Carrying a lower bound's operators from one geometry to the next: 3 electrons in 4 orbitals of H₂N···H···BeH with H1 1.13 Å from N and 1.68 Å from Be

The reacting complex H₂N···H···BeH, with H1 1.13 Å from N and 1.68 Å from Be, in a straight line. We keep 3 electrons in 4 atom-centred combinations of ROHF/6-31G orbitals of the doublet, and freeze the other 12. They are 1 = s(H1), 2 = sp(N→H1), 3 = sp(Be), 4 = p(Be).

Let a_p and b_p remove an up and a down electron from orbital p, and E_pq = a_p†a_q + b_p†b_q. Then H = Σ h_pq E_pq + ½ Σ (pq|rs) (E_pq E_rs − δ_qr E_ps) is defined by these rounded integrals, with h_pq = h_qp and (pq|rs) = (qp|rs) = (rs|pq). Any others are set to zero. That can drop small repulsion integrals, apart from their mean field, which we add to h. With that and the rounding, this H is only a model of the active space. Energies are in millihartree.
h11 = −1230, h22 = −1329, h33 = −839, h44 = −655, h12 = −414, h13 = −252, h23 = 22
(11|11) = 935, (11|22) = 508, (11|33) = 376, (11|44) = 267, (22|22) = 847, (22|33) = 242, (22|44) = 189, (33|33) = 444, (33|44) = 356, (44|44) = 365
(12|12) = 13, (13|13) = 9, (14|14) = 2, (23|23) = 2, (34|34) = 54
(11|12) = 13, (11|13) = −14, (11|23) = 5, (22|12) = −12, (22|13) = −13, (22|23) = 23, (33|13) = 7, (33|23) = 2
(12|13) = −2, (12|23) = −2

E₀ is the lowest energy of this finite-basis H for N↑ = 2 up and N↓ = 1 down electrons. Write u_p = a_p†a_p and d_p = b_p†b_p for the occupations. ⟨H⟩ is linear in the moments, the expectation values of normal-ordered products, which make up the reduced density matrices (RDMs). As H is real, we can take the state to be real, so that a product and its adjoint have the same moment. Minimizing ⟨H⟩ over all values of the moments that meet a chosen set of necessary conditions is a semidefinite program, and gives a lower bound (the variational 2-RDM method, or bootstrap).

The N-representability conditions that we impose are:
- Sum rules: ⟨(N↑ − 2)X⟩ = ⟨(N↓ − 1)X⟩ = 0, where X is 1, a_p†a_q or b_p†b_q.
- Box bounds: a product of occupations has a moment between 0 and 1, and any other moment is within ±0.5.
- ⟨A†A⟩ ≥ 0 for each single operator A that is a product of one or two creators or annihilators.
- The square O†O has ⟨O†O⟩ ≥ 0 for every real combination O of the operators in a chosen basis, so that their moment matrix ⟨A†B⟩ is positive semidefinite. It has a block for each way of changing N↑ and N↓: a†a (with b†b and 1), a†b, b†a, aa, ba, bb, a†a†, a†b†, b†b†, a, b, a† and b†. Complete blocks give the P (pair), Q (hole pair) and G (particle–hole) conditions.

This H is small enough to diagonalize, so we do that first. To make a trial state, we take the main kets of the exact lowest state, and optimize and round their amplitudes. This trial state, which we don't normalize, gives an upper bound. In its kets, pq creates the singlet pair a_p†b_q† + a_q†b_p†, pp creates a_p†b_p†, and a lone p creates a_p†.
ψ = 200|22 3⟩ + 163|12 3⟩ + 112|11 3⟩ + 96|22 1⟩ − 95|11 2⟩ − 77|33 2⟩ − 51|13 2⟩ − 43|33 1⟩ + 4|44 2⟩
Its energy is U ≈ −3082.813, and its correlation energy, counted from the determinant of its most occupied natural orbitals, is 19.1. The orbitals hold 0.84, 1.23, 0.93 and 0.00 electrons. By the gap we mean U minus the lower bound, and by a gain or loss a rise or fall of the lower bound. We also solve with complete blocks beforehand, and use that bound and E₀ to judge our progress and decide when to stop.

We start with the operators that act only within orbitals {1, 2} or {3, 4}:
Complete blocks: a, b, a†, b†
Block a†a: 1, u1, a1†a2, a2†a1, u2, u3, a3†a4, a4†a3, u4, d1, b1†b2, b2†b1, d2, d3, b3†b4, b4†b3, d4
Block a†b: a1†b1, a1†b2, a2†b1, a2†b2, a3†b3, a3†b4, a4†b3, a4†b4
Block b†a: b1†a1, b1†a2, b2†a1, b2†a2, b3†a3, b3†a4, b4†a3, b4†a4
Block aa: a2a1, a4a3
Block ba: b1a1, b2a1, b1a2, b2a2, b3a3, b4a3, b3a4, b4a4
Block bb: b2b1, b4b3
Block a†a†: a1†a2†, a3†a4†
Block a†b†: a1†b1†, a1†b2†, a2†b1†, a2†b2†, a3†b3†, a3†b4†, a4†b3†, a4†b4†
Block b†b†: b1†b2†, b3†b4†
The bound is then −3300.6.

At each step we look for single operators or small groups that would rule out the current minimizer, and shortlist them, mainly by cheap estimates that use ψ. We try each candidate by solving again, and keep the one that raises the bound most per operator. Those that we show or work through are picked afterwards: the winner, and a sample that favours large gains and violations. Choices are made before rounding, and ties or very near ties are broken arbitrarily. Gains, losses and computed bounds follow from the rounded gaps, so a very small gain or loss shows as zero. Moments, matrix entries, weights and other diagnostics are each rounded from unrounded values, so they can disagree in the last digits, or show as zero when small. Numbers are computed in floating point unless they are called proved. Proved bounds are rounded outwards, and the windows between them come from the printed numbers, as do percentages. By the minimizer we mean the optimal moments, taken near their analytic centre if they aren't unique.

The dual solution is a certificate: it writes ⟨H⟩ as the bound plus nonnegative terms, such as weighted squares. A term's slack is its value in ψ, so the slacks add up to the gap and show where the bound, or ψ, falls short. In a tight certificate, an operator's square can therefore have a large weight only if the operator nearly annihilates ψ. A certificate's split into squares isn't unique, so squares that we quote in different places can come from different splits.

Step 1. The gap is 217.8. We try 47 candidates, and show 11.
Slack in each block or other part of the certificate, leaving out any that rounds to zero: box bounds 151, a†a 35, a†b 3, ba 10, a†b† 3, a 7, b 8, a† 1.
(a) The minimizer has ⟨d1b2†b3⟩ = −0.5 (0.00 in ψ; coefficient 14 in ⟨H⟩, counting every term with this moment), ⟨u3b1†b3⟩ = −0.5 (0.14 in ψ; coefficient 14 in ⟨H⟩), ⟨u3⟩ = 0.80, ⟨d2⟩ = 0.40, ⟨d3⟩ = 0.17, ⟨d1d2⟩ = 0, ⟨d1d3⟩ = 0, ⟨b2†b3⟩ = 0.24 and ⟨u3b1†b2⟩ = 0.41. For O = b1†b3 − 0.8 b1†b2 + 0.5 u3,
⟨O†O⟩ = [⟨d3⟩ − ⟨d1d3⟩] + 0.64[⟨d2⟩ − ⟨d1d2⟩] + 0.25⟨u3⟩ − 1.6[⟨b2†b3⟩ − ⟨d1b2†b3⟩] + ⟨u3b1†b3⟩ − 0.8⟨u3b1†b2⟩ = 0.17 + 0.26 + 0.20 − 1.18 − 0.50 − 0.33 = −1.38, against 0.14 in ψ.
Adding b1†b3 would constrain ⟨u1b1†b3⟩, ⟨u2b1†b3⟩, ⟨u3b1†b3⟩, ⟨d2b1†b3⟩ and 4 more, whose box-bound terms have slack 12 + 9 + 9 + 6 + 13 = 49. It gains 51.6.
(b) The minimizer has ⟨d4b2†b3⟩ = 0.5 (0.00 in ψ; coefficient 0 in ⟨H⟩), ⟨u4b2†b3⟩ = 0.5 (0.00 in ψ; coefficient 0 in ⟨H⟩), ⟨u4⟩ = 0.03, ⟨d4⟩ = 0, ⟨u4d4⟩ = 0 and ⟨d2d3⟩ = 0. For O = b3†b2 − d4 − 0.9 u4,
⟨O†O⟩ = [⟨d2⟩ − ⟨d2d3⟩] + ⟨d4⟩ + 0.81⟨u4⟩ − 2⟨d4b2†b3⟩ − 1.8⟨u4b2†b3⟩ + 1.8⟨u4d4⟩ = 0.40 + 0.00 + 0.02 − 1.00 − 0.90 + 0.00 = −1.48, against 0.49 in ψ.
Adding b3†b2 would constrain ⟨u2b2†b3⟩, ⟨d2b1†b3⟩, ⟨u4b2†b3⟩, ⟨d1b2†b3⟩ and 4 more, whose box-bound terms have slack 23 + 6 + 5 + 4 + 9 = 47. It gains 55.2.
(c) The minimizer has ⟨u4d2⟩ = 0.02 and ⟨u4d3⟩ = 0. For O = b2a4 − b3a4,
⟨O†O⟩ = ⟨u4d2⟩ + ⟨u4d3⟩ − 2⟨u4b2†b3⟩ = 0.02 + 0.00 − 1.00 = −0.98, against 0 in ψ.
Adding b2a4 would constrain ⟨u4b2†b3⟩, whose box-bound term has slack 5. It gains 5.0.
Gains from other candidates: a1†a3 → 47.1; a3†a2 → 32.7; b2†b3 → 47.0; a2†b3 → 39.9; a3†b1 → 37.0; b2a3 → 38.1; b3b2 → 11.0; a1†a4† → 4.1.
We keep b3†b2, which moves an electron from sp(N→H1) to sp(Be). The operator b3†b2 − 2.8 d3 takes an electron from the combination of orbitals φ2 − 2.8φ3 (where φ_p is orbital p), which holds only 0.003 down electrons. So its square averages to only 0.028 in ψ, against 0.49 for b3†b2 alone. The new certificate has b3†b2 in the square of d2 − 0.58 b2†b1 + 0.43 u2 + 0.23 b3†b2 − 0.16 d3 − 0.7 + …, with weight 231, and its cross terms with b3†b2 supply all of the coefficient 46 of ⟨u2b2†b3⟩ in ⟨H⟩.

Step 2. The gap is 162.6. We try 45 candidates, and show 13.
Slack by part: box bounds 100, a†a 35, a†b 3, ba 11, a†b† 1, a 7, b 5, a† 1.
(a) The minimizer has ⟨d2b1†b3⟩ = −0.047 (0.00 in ψ; coefficient −22 in ⟨H⟩), ⟨d1d2⟩ = 0 and ⟨d2d3⟩ = 0. For O = b2b1 − b3b2,
⟨O†O⟩ = ⟨d1d2⟩ + ⟨d2d3⟩ + 2⟨d2b1†b3⟩ = 0.000 + 0.000 − 0.094 = −0.094, against 0 in ψ.
Adding b3b2 gains 1.0.
(b) The minimizer has ⟨d3a1†a3⟩ = −0.5 (0.03 in ψ; coefficient 14 in ⟨H⟩), ⟨u2⟩ = 0.75, ⟨u3⟩ = 0.81, ⟨d3⟩ = 0.16, ⟨u1u3⟩ = 0.23, ⟨u2d3⟩ = 0.16 and ⟨u2a1†a3⟩ = 0.5. For O = d3 + 0.8 a1†a3 − 0.5 u2,
⟨O†O⟩ = ⟨d3⟩ + 0.64[⟨u3⟩ − ⟨u1u3⟩] + 0.25⟨u2⟩ + 1.6⟨d3a1†a3⟩ − ⟨u2d3⟩ − 0.8⟨u2a1†a3⟩ = 0.16 + 0.37 + 0.19 − 0.80 − 0.16 − 0.40 = −0.64, against 0.39 in ψ.
Adding a1†a3 would constrain ⟨d1a1†a3⟩, ⟨d2a1†a3⟩, ⟨d3a1†a3⟩, ⟨u2a1†a3⟩ and 3 more, whose box-bound terms have slack 10 + 10 + 7 + 5 + 7 = 39. It gains 50.6.
Gains from other candidates: a3†a2 → 37.1; b1†b3 → 34.8; b2†b3 → 22.4; a3†b1 → 37.0; a3†b2 → 41.9; b3†a1 → 30.8; b3a1 → 34.2; b4a1 → 4.3; b3a2 → 10.9; b4a2 → 3.8; a2†a3† → 3.6.
We keep a1†a3, which moves an electron from sp(Be) to s(H1). The new certificate has a1†a3 in the square of u3 + 0.71 a1†a3 − 0.44 u1 − 0.27 d1 + …, with weight 74, and its cross terms with a1†a3 supply all of the coefficient −28 of ⟨d1a1†a3⟩ in ⟨H⟩.

In tables, O combines the new operators, and perhaps some already in the basis, so that its square has a negative average at the minimizer.

Steps 3 to 9, showing only what we keep:
step | gap | add | O | ⟨O†O⟩ | in ψ | gain
3 | 112.0 | a2†a3 | a2†a3 + 0.8 d1 − 0.8 b1†b2 | −1.3 | 0.28 | 51.2
4 | 60.8 | b3†b1 | b3†b1 − 0.8 a2†a1 + 0.7 u3 − 0.6 a1†a2 | −1.6 | 0.51 | 41.9
5 | 18.92 | a3†a1 | a3†a1 − 0.9 d3 + 0.7 b3†b1 − 0.4 u3 | −0.33 | 0.12 | 11.02
6 | 7.90 | b2†b3 | b2†b3 − 0.8 u1 + 0.5 a1†a2 + 0.3 a1†a3 − 0.3 b2†b1 | −0.11 | 0.009 | 5.86
7 | 2.036 | a3†a2 | a3†a2 + 0.5 a1†a2 − 0.5 b3†b1 + 0.5 b3†b2 | −0.0092 | 0.0026 | 0.973
8 | 1.063 | b1†b3 | b1†b3 − 0.4 a2†a3 − 0.4 d1 − 0.3 u1 − 0.3 u2 + 0.3 u3 | −0.0026 | 0.0021 | 0.375
9 | 0.688 | b3a1 | b3a1 − b4a4 − 0.4 b1a1 − 0.3 b3a3 | −0.0067 | 0.0013 | 0.370

With 9 operators added, the gap is 0.318. We stop here, and accept this gap against the 0.087 that complete blocks would leave. We try removing each operator in turn, and drop 48 that add little. We keep these, with a gap of 0.318:
Block a†a: all but a1†a4, a2†a4, a3†a4, a4†a1, a4†a2, a4†a3, u4, b1†b4, b2†b4, b3†b4, b4†b1, b4†b2, b4†b3 and d4
Block a†b: a1†b1, a1†b2, a2†b1, a2†b2, a3†b3, a4†b4
Block ba: all but b4a1, b3a2, b4a2, b1a3, b2a3, b1a4 and b2a4

The sum-of-squares certificate for the conditions that we chose, rounded to rational numbers and verified in exact arithmetic, proves E₀ ≥ −3083.131. These are some of its main squares:
weight | operator | slack
503 | u1 − 0.58 d3 + 0.48 u2 − 0.75 + … | 0.047
368 | u2 − 0.62 a2†a1 + 0.5 a1†a2 − 0.59 + … | 0.090
232 | d2 − 0.79 b2†b1 + 0.62 a2†a1 − 0.54 + … | 0.025
217 | a2†b1 − 0.86 a1†b2 − 0.8 a2†b2 + 0.61 a1†b1 + … | 0.006
To see why u2 and the constant go together, note that u2|22 3⟩ = |22 3⟩. So this ket of ψ is annihilated by u2 − 1. Its square averages to 0.27 in ψ, against 0.73 for u2 alone.
The operator d2 − 1.1 b2†b1 takes an electron from the antibonding combination of sp(N→H1) and s(H1), φ2 − 1.1φ1, which holds only 0.009 down electrons. So its square averages to only 0.019 in ψ, against 0.49 for d2 alone.
The operator a2†b1 − 0.9 a2†b2 takes an electron from the antibonding combination of s(H1) and sp(N→H1), φ1 − 0.9φ2, which holds only 0.009 down electrons. So its square averages to only 0.0078 in ψ, against 0.082 for a2†b1 alone.

With the trial state, we have proved −3083.131 ≤ E₀ ≤ −3082.812, a window of 0.319, or 1.7% of ψ's correlation energy. Our earlier diagonalization gave E₀ ≈ −3082.899, so the lower bound is off by 0.232 and the upper by 0.087.

The next geometry: 3 electrons in 4 orbitals of H₂N···H···BeH with H1 1.24 Å from N and 1.51 Å from Be. The orbitals are now 1 = s(H1), 2 = sp(N), 3 = sp(Be), 4 = p(Be). We number each geometry's orbitals to match the last as well as we can, by their names, integrals and mean-field density, and carry each operator over by those numbers. H now has these integrals:
h11 = −1210, h22 = −1247, h33 = −832, h44 = −672, h12 = −334, h13 = −303, h23 = 17
(11|11) = 950, (11|22) = 468, (11|33) = 401, (11|44) = 282, (22|22) = 775, (22|33) = 245, (22|44) = 190, (33|33) = 449, (33|44) = 359, (44|44) = 366
(12|12) = 11, (13|13) = 10, (14|14) = 2, (23|23) = 2, (34|34) = 55
(11|12) = 5, (11|13) = −15, (11|23) = 7, (22|12) = −13, (22|13) = −12, (22|23) = 27, (33|13) = 13, (44|13) = 2, (44|23) = −2
(12|23) = −2

As before, we first diagonalize H, solve with complete blocks, and make a trial state:
ψ = 100|22 3⟩ + 73|12 3⟩ − 71|11 2⟩ + 63|22 1⟩ − 61|33 2⟩ + 53|11 3⟩ − 52|13 2⟩ − 28|33 1⟩ + 4|44 2⟩ + 2|44 1⟩
Its energy is U ≈ −2920.507, and its correlation energy, counted from the determinant of its most occupied natural orbitals, is 21. The orbitals hold 0.88, 1.21, 0.91 and 0.00 electrons.

With the same 34 operators, the bound is −2921.599 and the gap is 1.092. This is what removing some of them would lose, for the last H and for this one:
operator | loss before | loss now
1 | 1.359 | 1.520
a1†a3 | 2.98 | 5.39
u2 | 39.7 | 45.5
u3 | 9.16 | 13.32
b2†b1 | 0.374 | 0.684
d3 | 2.320 | 3.06
a2†b2 | 0.647 | 1.026
b2a1 | 0.218 | 0.272
b3a1 | 0.379 | 0.810
b4a3 | 0.132 | 0.672

If a square averages to −v at the minimizer, forcing it up to zero should raise the bound by about kv²/2, where k is its stiffness. A new operator often gains more than that, since it allows other squares too. One extra solve gives the stiffness of every square: 1/k = gᵀ(∇²Φ)⁻¹g, where g is the gradient of that average with respect to the independent moments, and Φ = −μ Σ log det is the interior-point solver's barrier, summed over the blocks and scalar inequalities, at the central path's point with μ = gap/200. These estimates can be a poor guide, so we leave them out at steps where box bounds account for much of the gap, and out of a step's table, or its set of worked examples, if that has an estimate far above the gap.

Step 1. The gap is 1.092. We try 22 candidates, and show 11.
(a) The minimizer has ⟨u1d3⟩ = 0.075 (0.070 in ψ) and ⟨d3a1†a3⟩ = 0.0665 (0.0634 in ψ; coefficient 26 in ⟨H⟩). For A = a1†b3, B = a3†b3 and C = a2†b2,
⟨A†A⟩ = ⟨d3⟩ − ⟨u1d3⟩ = 0.0745
⟨A†B⟩ = −⟨d3a1†a3⟩ = −0.0665, ⟨B†B⟩ = ⟨d3⟩ − ⟨u3d3⟩ = 0.0582
⟨A†C⟩ = −⟨a1†b2†b3a2⟩ = −0.0884, ⟨B†C⟩ = −⟨a2†b3†b2a3⟩ = 0.0748, ⟨C†C⟩ = ⟨d2⟩ − ⟨u2d2⟩ = 0.105
So O = A + 0.6B + 0.4C has ⟨O†O⟩ = −0.0024, against 0.00001 in ψ.
Adding a1†b3 would give the enlarged matrix the lowest eigenvalue −0.0025, whose eigenvector's square has stiffness 1.2, which suggests a gain of less than 0.001. It gains 0.701.
(b) The minimizer has ⟨b1†b3⟩ = 0.2593 (0.2560 in ψ; coefficient −606 in ⟨H⟩) and ⟨d3a2†a3⟩ = −0.0322 (−0.0291 in ψ; coefficient 0 in ⟨H⟩). For A = a3†b3, B = a3†b1, C = a2†b3 and D = a1†b3,
⟨A†A⟩ = ⟨d3⟩ − ⟨u3d3⟩ = 0.0582
⟨A†B⟩ = ⟨b1†b3⟩ − ⟨u3b1†b3⟩ = 0.0786, ⟨B†B⟩ = ⟨d1⟩ − ⟨u3d1⟩ = 0.099
⟨A†C⟩ = −⟨d3a2†a3⟩ = 0.0322, ⟨B†C⟩ = −⟨a2†b1†b3a3⟩ = 0.0391, ⟨C†C⟩ = ⟨d3⟩ − ⟨u2d3⟩ = 0.017
⟨A†D⟩ = −⟨d3a1†a3⟩ = −0.066, ⟨B†D⟩ = −⟨a1†b1†b3a3⟩ = −0.084, ⟨C†D⟩ = −⟨d3a1†a2⟩ = −0.034, ⟨D†D⟩ = ⟨d3⟩ − ⟨u1d3⟩ = 0.07
So O = A − 0.5B − 0.3C + 0.1D has ⟨O†O⟩ = −0.0038, against 0.00008 in ψ.
Adding a1†b3, a2†b3 and a3†b1 would give eigenvalue −0.0059 and stiffness 2.9, so we expect less than 0.001. They gain 0.986, and separately they gain 0.701, 0.245 and 0.641.
Gains from other candidates: a4†a1, b2†b4 and b3†b4 → 0.119; b2†b4 and b3†b4 → 0.080; a3†b1 → 0.641; b3a2 → 0.190; b1a3 → 0.326; b2a3 → 0.166; b1a4 → 0.140; b4b1, b4b2 and b4b3 → 0.538; b4b2 and b4b3 → 0.396.
We keep a1†b3, which moves an electron from sp(Be) to s(H1) and flips its spin. The operator a1†b3 − 0.5 a1†b1 takes an electron from the antibonding combination of sp(Be) and s(H1), φ3 − 0.5φ1, which holds only 0.004 down electrons. So its square averages to only 0.00004 in ψ, against 0.074 for a1†b3 alone. The new certificate has a1†b3 in the square of a1†b3 + 0.76 a1†b2 − 0.75 a1†b1 + 0.49 a2†b2 + …, with weight 234, and its cross terms with a1†b3 supply −351 of the coefficient −606 of ⟨b1†b3⟩ in ⟨H⟩.

With 1 operator added, the gap is 0.391. We stop here, and accept this gap against the 0.019 that complete blocks would leave. We try removing each operator in turn, but drop none.

The sum-of-squares certificate for the conditions that we chose, rounded to rational numbers and verified in exact arithmetic, proves E₀ ≥ −2920.899. These are some of its main squares:
weight | operator | slack
451 | u1 − 0.5 a1†a3 − 0.48 d3 − 0.75 + … | 0.112
342 | u2 − 0.66 a2†a1 + 0.47 d2 − 0.48 + … | 0.122
292 | b3a1 − 0.93 b1a1 + 0.45 b2a1 − 0.32 b1a2 + … | 0.018
234 | a1†b3 + 0.76 a1†b2 − 0.75 a1†b1 + 0.49 a2†b2 + … | 0.0004
Note that u2|22 3⟩ = |22 3⟩. So this ket of ψ is annihilated by u2 − 1. Its square averages to 0.18 in ψ, against 0.82 for u2 alone.

With the trial state, we have proved −2920.899 ≤ E₀ ≤ −2920.507, a window of 0.392, or 1.9% of ψ's correlation energy. Our earlier diagonalization gave E₀ ≈ −2920.526, so the lower bound is off by 0.373 and the upper by 0.019.

The next geometry: 3 electrons in 4 orbitals of H₂N···H···BeH with H1 2.30 Å from N and 1.29 Å from Be. The orbitals are now 1 = s(H1), 2 = p(N), 3 = sp(Be→H1), 4 = pz(Be). H now has these integrals:
h11 = −1023, h22 = −918, h33 = −690, h44 = −643, h12 = −37, h13 = −370, h23 = 3
(11|11) = 907, (11|22) = 247, (11|33) = 418, (11|44) = 297, (22|22) = 680, (22|33) = 171, (22|44) = 144, (33|33) = 445, (33|44) = 359, (44|44) = 365
(13|13) = 12, (14|14) = 3, (34|34) = 56
(11|12) = −7, (11|13) = −19, (11|23) = −2, (22|12) = −4, (22|23) = 5, (33|12) = −4, (33|13) = 15, (33|23) = −6, (44|12) = −2, (44|13) = 4, (44|23) = −4
(14|34) = 3

As before, we first diagonalize H, solve with complete blocks, and make a trial state:
ψ = 100|13 2⟩ + 91|11 2⟩ + 78|33 2⟩ − 10|22 1⟩ − 9|22 3⟩ − 6|44 2⟩ − 4|11 3⟩ + 4|33 1⟩
Its energy is U ≈ −2415.165, and its correlation energy, counted from the determinant of its most occupied natural orbitals, is 12.2. The orbitals hold 1.06, 1.00, 0.93 and 0.00 electrons, each rounded separately.

With the same 35 operators, the bound is −2421.30 and the gap is 6.13. This is what removing some of them would lose, for the last H and for this one:
operator | loss before | loss now
a1†a2 | 0.816 | 0.03
a1†a3 | 5.43 | 5.82
b1†b2 | 0.252 | 0.01
b1†b3 | 0.080 | 0.54
b3†b2 | 1.035 | 0.08
d3 | 2.67 | 4.81
a2†b1 | 0.465 | 0.07
a3†b3 | 0.338 | 0.05
b4a4 | 56.5 | 61.0

Step 1. The gap is 6.13. We try 22 candidates, and show 8.
Slack by part: box bounds 5.9, a†a 0.2.
Terms with most slack, taking at most one from each block: 6.0(0.5 + ⟨a3†b4†b1a4⟩) has 3.0; 6.0(0.5 + ⟨a3†b1†b4a4⟩) has 2.9.
(a) The minimizer has ⟨a3†b4†b1a4⟩ = −0.5 (0.00 in ψ; coefficient 6 in ⟨H⟩), ⟨u3d4⟩ = 0.00 and ⟨u4d1⟩ = 0.00. For O = b4a3 + b1a4,
⟨O†O⟩ = ⟨u3d4⟩ + ⟨u4d1⟩ + 2⟨a3†b4†b1a4⟩ = 0.00 + 0.00 − 1.00 = −1.00, against 0 in ψ.
Adding b1a4 would constrain ⟨a3†b4†b1a4⟩, whose box-bound term has slack 3.0. It gains 3.02.
(b) The minimizer has ⟨d1⟩ = 0.53, ⟨d4⟩ = 0.00, ⟨u3d1⟩ = 0.29 and ⟨u4d4⟩ = 0.00. For O = a4†b4 − 0.8 a3†b1,
⟨O†O⟩ = [⟨d4⟩ − ⟨u4d4⟩] + 0.64[⟨d1⟩ − ⟨u3d1⟩] + 1.6⟨a3†b4†b1a4⟩ = 0.00 + 0.15 − 0.80 = −0.65, against 0.15 in ψ.
Adding a3†b1 would constrain ⟨a3†b4†b1a4⟩, whose box-bound term has slack 3.0. It gains 3.01.
Gains from other candidates: a3†a4, a4†a3 and b1†b4 → 5.85; a3†a4 and b1†b4 → 2.99; b1†a3 and b4†a4 → 2.94; b1†a4 and b4†a3 → 2.84; b1a3 → 2.94; a1†b4†, a3†b4† and a4†b1† → 2.47.
We keep b1a4, which takes a pair from s(H1) and pz(Be). Since b1a4 takes an electron from the nearly empty pz(Be), it nearly annihilates ψ, and its square averages to about 0 there. The new certificate has b1a4 in the square of b3a4 + 0.51 b1a4 + 0.09 b4a3, with weight 63, and its cross terms with b1a4 supply all of the coefficient 6 of ⟨a3†b4†b1a4⟩ in ⟨H⟩.

Step 2. The gap is 3.11. We try 22 candidates, and show 6.
Slack by part: box bounds 2.90, a†a 0.19, ba 0.02.
(a) The minimizer has ⟨a3†b1†b4a4⟩ = −0.5 (−0.02 in ψ; coefficient 6 in ⟨H⟩), ⟨u3⟩ = 0.47, ⟨u4⟩ = 0.00, ⟨u3d4⟩ = 0.00 and ⟨u4d1⟩ = 0.00. For O = b1†a4 − 0.6 b4†a3,
⟨O†O⟩ = [⟨u4⟩ − ⟨u4d1⟩] + 0.36[⟨u3⟩ − ⟨u3d4⟩] + 1.2⟨a3†b1†b4a4⟩ = 0.00 + 0.17 − 0.60 = −0.43, against 0.15 in ψ.
Adding b1†a4 and b4†a3 would constrain ⟨a3†b1†b4a4⟩, whose box-bound term has slack 2.90. They gain 2.83.
(b) The minimizer has ⟨a3†b1†b4a4⟩ = −0.5 (−0.02 in ψ; coefficient 6 in ⟨H⟩). For A = a3†b1†, B = a3†b3† and C = a4†b4†,
⟨A†A⟩ = 1 − ⟨u3⟩ − ⟨d1⟩ + ⟨u3d1⟩ = 0.29
⟨A†B⟩ = −⟨b1†b3⟩ + ⟨u3b1†b3⟩ = −0.26, ⟨B†B⟩ = 1 − ⟨u3⟩ − ⟨d3⟩ + ⟨u3d3⟩ = 0.24
⟨A†C⟩ = ⟨a3†b1†b4a4⟩ = −0.5, ⟨B†C⟩ = ⟨a3†b3†b4a4⟩ = −0.02, ⟨C†C⟩ = 1 − ⟨u4⟩ − ⟨d4⟩ + ⟨u4d4⟩ = 1.00
So O = A + 0.7B + 0.5C has ⟨O†O⟩ = −0.22, against 0.27 in ψ.
Adding a3†b1†, a3†b3† and a4†b4† would constrain ⟨a3†b1†b4a4⟩, whose box-bound term has slack 2.90. They gain 2.49.
(c) The minimizer has ⟨d4⟩ = 0.00, ⟨u3u4⟩ = 0.00 and ⟨d1d4⟩ = 0. For O = b1†b4 + 0.6 a4†a3,
⟨O†O⟩ = [⟨d4⟩ − ⟨d1d4⟩] + 0.36[⟨u3⟩ − ⟨u3u4⟩] + 1.2⟨a3†b1†b4a4⟩ = 0.00 + 0.17 − 0.60 = −0.43, against 0.15 in ψ.
Adding a4†a3 and b1†b4 would constrain ⟨a3†b1†b4a4⟩, whose box-bound term has slack 2.90. They gain 2.84, though neither helps alone.
Gains from other candidates: a4†a1, a4†a3 and b1†b4 → 2.88; a3†b4 and a4†b1 → 2.84; b1a3 → 2.94.
We keep b1a3, which takes a pair from s(H1) and sp(Be→H1). The operator b1a3 − 1.1 b3a3 takes an electron from the antibonding combination of s(H1) and sp(Be→H1), φ1 − 1.1φ3, which holds only 0.007 down electrons. So its square averages to only 0.0058 in ψ, against 0.29 for b1a3 alone. The new certificate has b1a3 in the square of b1a3 − 0.99 b1a1 − 0.82 b3a3 + 0.013 b4a4 + …, with weight 236, and its cross terms with b1a3 supply all of the coefficient 6 of ⟨a3†b1†b4a4⟩ in ⟨H⟩.

With 2 operators added, the gap is 0.174. We stop here, and accept this gap against the 0.057 that complete blocks would leave. We try removing each operator in turn, and drop b2a2, which adds little. The gap is then 0.177.

The sum-of-squares certificate for the conditions that we chose, rounded to rational numbers and verified in exact arithmetic, proves E₀ ≥ −2415.342. These are some of its main squares:
weight | operator | slack
599 | u3 − 0.55 d1 − 0.54 a3†a1 − 0.44 d2 + … | 0.023
360 | b1a1 − 0.67 b1a3 − 0.52 b3a1 + 0.38 b3a3 + … | 0.005
197 | d3 − 0.76 u2 − 0.52 b3†b1 − 0.49 d2 + … | 0.048
119 | b1†b3 − 0.82 d1 − 0.74 a1†a3 + 0.66 d2 + … | 0.016

With the trial state, we have proved −2415.342 ≤ E₀ ≤ −2415.165, a window of 0.177, or 1.5% of ψ's correlation energy. Our earlier diagonalization gave E₀ ≈ −2415.222, so the lower bound is off by 0.120 and the upper by 0.057.

Here is a summary, with the gap that each H has if we give it the final basis, or complete blocks:
H1–N minus H1–Be in Å | gap at first | added | dropped | kept | gap then | with the final basis | with complete blocks
−0.55 | 217.8 | 9 | 48 | 34 | 0.318 | 0.187 | 0.087
−0.27 | 1.092 | 1 | 0 | 35 | 0.391 | 0.283 | 0.019
1.01 | 6.13 | 2 | 1 | 36 | 0.177 | 0.177 | 0.057